Quantum Max Cut on a graph with 8 vertices and 15 edges

On 8 qubits, hᵢⱼ = (1 − SWAPᵢⱼ)/2 projects on a singlet. Bound the top eigenvalue λ of Σ hᵢⱼ over the 15 edges 1–2, 1–4, 2–3, 2–5, 2–6, 2–7, 2–8, 3–4, 4–5, 4–6, 4–7, 4–8, 6–7, 6–8, 7–8.

Bounds are rounded outwards (lower ones down, upper ones up). Percentages come from the printed bounds, and the share of λ that the matching achieves is rounded down.

Any state's score bounds λ from below. A maximum cut, {1,3,5,6,7,8} | {2,4}, misses 6–7, 6–8, 7–8, and scores 12/2 as a product state. Singlets on the matching 1–2, 4–7, 6–8 leave 1/4 on the other edges, and score 3 + 12/4 = 6.

From above, a star of d edges has Σh ≤ (d+1)/2, so the positive parts of 2⟨h⟩ − 1 form a fractional matching. Its dual, yᵢ + yⱼ ≥ 1 with y = 1 on {2,4} and 1/2 on {6,7,8} (0 elsewhere), gives λ ≤ (15 + 3.5)/2 = 9.25.

Squares of Hermitian operators are nonnegative, and expand by h² = h and {hᵢⱼ, hᵢₖ} = (hᵢⱼ + hᵢₖ − hⱼₖ)/2. Images are under the 72 symmetries generated by (7 8), (3 5), (1 3), (6 7) and (2 4).
  (5 − 2(h₁₂ + h₂₃ + h₂₅) − (h₂₆ + h₂₇ + h₂₈))² ≤ 25 − 9(h₁₂ + h₂₃ + h₂₅) − 5(h₂₆ + h₂₇ + h₂₈) − 0.5(h₆₇ + h₆₈ + h₇₈) (non-edges dropped), weight 7, 2 images
  (5 − 2(h₂₆ + h₄₆) − 3(h₆₇ + h₆₈))² = 25 − 8(h₂₆ + h₄₆) − 10.5(h₆₇ + h₆₈) − 2h₂₄ − 3(h₂₇ + h₂₈ + h₄₇ + h₄₈) − 4.5h₇₈, weight 2, 3 images
  (3 − 2(h₆₇ + h₆₈ + h₇₈))² = 9 − 6(h₆₇ + h₆₈ + h₇₈), weight 1
The weighted sum is ≥ 0, with constant 2×7×25 + 3×2×25 + 9 = 509. Dropping non-edges, each coefficient of −h should reach 63:
  1–2, 1–4, 2–3, 2–5, 3–4, 4–5: 7×9 = 63
  2–6, 2–7, 2–8, 4–6, 4–7, 4–8: 7×5 + 2×8 + 2×2×3 = 63
  6–7, 6–8, 7–8: 2×7×0.5 + 2×2×10.5 + 2×4.5 + 6 = 64
So λ ≤ 509/63 < 8.0794.

Diagonalization certifies 7.49999 ≤ λ ≤ 7.50001. Measured from the lower end, the stars are 23% off and these squares 7.7%. At level k of a hierarchy, a semidefinite program finds the best sum of squares of degree-k polynomials in Paulis or swaps:
  Pauli level 1 (6 moments): λ ≤ 10.8751, 45% off
  swap level 1 (22 moments): λ ≤ 7.50001, <0.001% off
  Pauli level 2 (22 moments): λ ≤ 7.50001, <0.001% off
  swap level 1 plus products of two edges (35 moments, 0.1 s): λ ≤ 7.50001, <0.001% off

Total spin 4 scores 0. For each lower total spin S, the top eigenvalue, and its bound from swap level 1 with ⟨hS²⟩ = S(S+1)⟨h⟩ imposed:
  S = 3, irrep [7,1], dimension 8 − 1 = 7: 4; bound 4.001
  S = 2, irrep [6,2], dimension 28 − 8 = 20: 7; bound 7.001
  S = 1, irrep [5,3], dimension 56 − 28 = 28: 7.5; bound 7.501
  S = 0, irrep [4,4], dimension 70 − 56 = 14: 6.5; bound 6.501
Only S = 1 has a bound reaching λ.

By the printed squares alone, the matching achieves 6/8.0794 ≥ 74.2% of λ.